Heat-bath dynamics of sequences of 3 letters with forbidden neighbours

Each site of an infinite chain holds one of a, b, c. There may be no string ac, bb, ca or cc. A configuration's weight has a factor 2 for each a. At rate 1 each site is redrawn given all the others. Bound the generator's gap Δ in equilibrium.

All bounds are rounded outwards (lower ones down, upper ones up). The percentage width comes from the printed bounds, as does the percentage after “at least”, which is rounded down.

Minus the generator is H = Σhᵢ, with projectors hᵢ = 1 − (conditional average over site i). In each context, with a dot for that site, the odds of a:b:c are
2:1:0 in a·a
2:0:1 in b·b
Elsewhere its value is forced.
The moves connect all fillings of 4 or more sites, so only constants are invariant.

H² is H plus anticommutators, and only nearby ones can be negative. They obey {hᵢ,hⱼ} ≥ −c(hᵢ + hⱼ), with c the largest canonical correlation below 1 between the two sites, given the rest. The leading cases, one for each nonzero value:
context | joint weights | c²
a··a | [[2,1,0], [1,0,0], [0,0,0]] | 1²/(3·1·3·1) = 1/9
a··b | [[4,0,0], [2,0,1], [0,0,0]] | 4²/(4·3·6·1) = 2/9
So c ≤ 0.472: H² ≥ (1 − 2c)H gives Δ ≥ 0.056.

The transfer matrix on a, b, c is [[2,1,0], [2,0,1], [0,1,0]]. From x³ − 2x² − 3x + 2 = 0 its top eigenvalue is 2.814, with left vector (1, 0.4068, 0.1446) and right (1, 0.8136, 0.2892). Unrounded, these give P(aa) = 0.518, P(ab) = 0.211, P(ba) = 0.211, P(bc) = 0.030, P(cb) = 0.030.

Upper bounds. A test function Σₓe^(ikx)uₓ gives Δ ≤ f/S, its Dirichlet form over its variance, per site. Below, [w] is 1 where the string w occurs and 0 elsewhere. For u = [b] − [c] at k = π, f sums probability × rate × |change|² over one direction of each move that contributes: (c→a) 0.0305 × 2/3 × 1; a(b→a)a 0.184 × 2/3 × 1. S is the Fourier sum of the covariances at all distances, and both come from unrounded values. The best few distinct bounds from each length of string, with k the best multiple of π/2 or π/3 for each u:
u | mean | covariance at distance 0, 1, … | k | S | f | Δ ≤
[a] | 0.728 | 0.198, −0.0128, 0.0215 | π | 0.2963 | 0.1430 | 0.483
[b] | 0.241 | 0.183, −0.0581, 0.0332 | π | 0.42308 | 0.12269 | 0.290
[a] − [b] | 0.487 | 0.732, −0.141, 0.107 | π | 1.398 | 0.5111 | 0.366
[b] − [c] | 0.211 | 0.227, −0.105, 0.0508 | π | 0.632 | 0.143 | 0.227
[ab] | 0.211 | 0.166, −0.0444, 0.00885 | π | 0.2963 | 0.1430 | 0.483
[bc] | 0.0305 | 0.0295, −0.000928, 0.00292 | π | 0.04105 | 0.02030 | 0.495
[abc] | 0.0266 | 0.0259, −0.000708, −0.000708 | π | 0.02798 | 0.01582 | 0.566
[bcb] | 0.0305 | 0.0295, −0.000928, 0.00292 | π | 0.04105 | 0.02030 | 0.495
Optimizing u on 2, 3, 4, 5, 6 sites (2, 4, 7, 13, 23 parameters, 0.05 s) gives Δ ≤ 0.2193, 0.21683, 0.216784, 0.216773, 0.216770 at k = π.

Lower bounds. Let εₘ be the least nonzero level of m consecutive terms with the worst fixed boundary. Terms more than 1 apart commute, so their products are ≥ 0, and ‖h‖ ≤ 1. Squaring the block and adding its translates, as Knabe did, then gives Δ ≥ (mεₘ − 1)/(m − 1). Gosset and Mozgunov's weights j(m + 1 − j) on the terms give (275/288)(ε₉ − 3/55) at m = 9. A semidefinite program also finds a γ for which H² − γH splits into positive m-term pieces and positive distant products, so Δ ≥ γ.
m | largest matrix | εₘ ≥ | that boundary | Knabe | Gosset–Mozgunov | unknowns in the program | γ | seconds
2 | 3 | 0.5285 | a…b | 0.057 | 0.057 | 2 | 0.0571 | 0.01
3 | 6 | 0.4071 | b…b | 0.110 | 0.148 | 11 | 0.204 | 0.03
4 | 10 | 1/3 | b…b | 1/9 | 10/63 | 44 | 0.2129 | 0.04
5 | 19 | 0.3117 | a…b | 0.139 | 0.184 | 159 | 0.2154 | 0.08
6 | 33 | 0.2837 | b…b | 0.140 | 0.183 | 546 | 0.21643 | 0.1
7 | 61 | 0.2720 | a…b | 0.150 | 0.188 | 1829 | 0.21659 | 2
8 | 108 | 0.2596 | b…b | 0.153 | 0.187 | 6042 | 0.216720 | 41
9 | 197 | 0.2525 | b…b | 0.159 | 0.189 | – | not run | 0.05

So 0.216720 ≤ Δ ≤ 0.216770, a width of 0.023% of the upper bound. The level ε₉ exceeds Δ by at least 16%.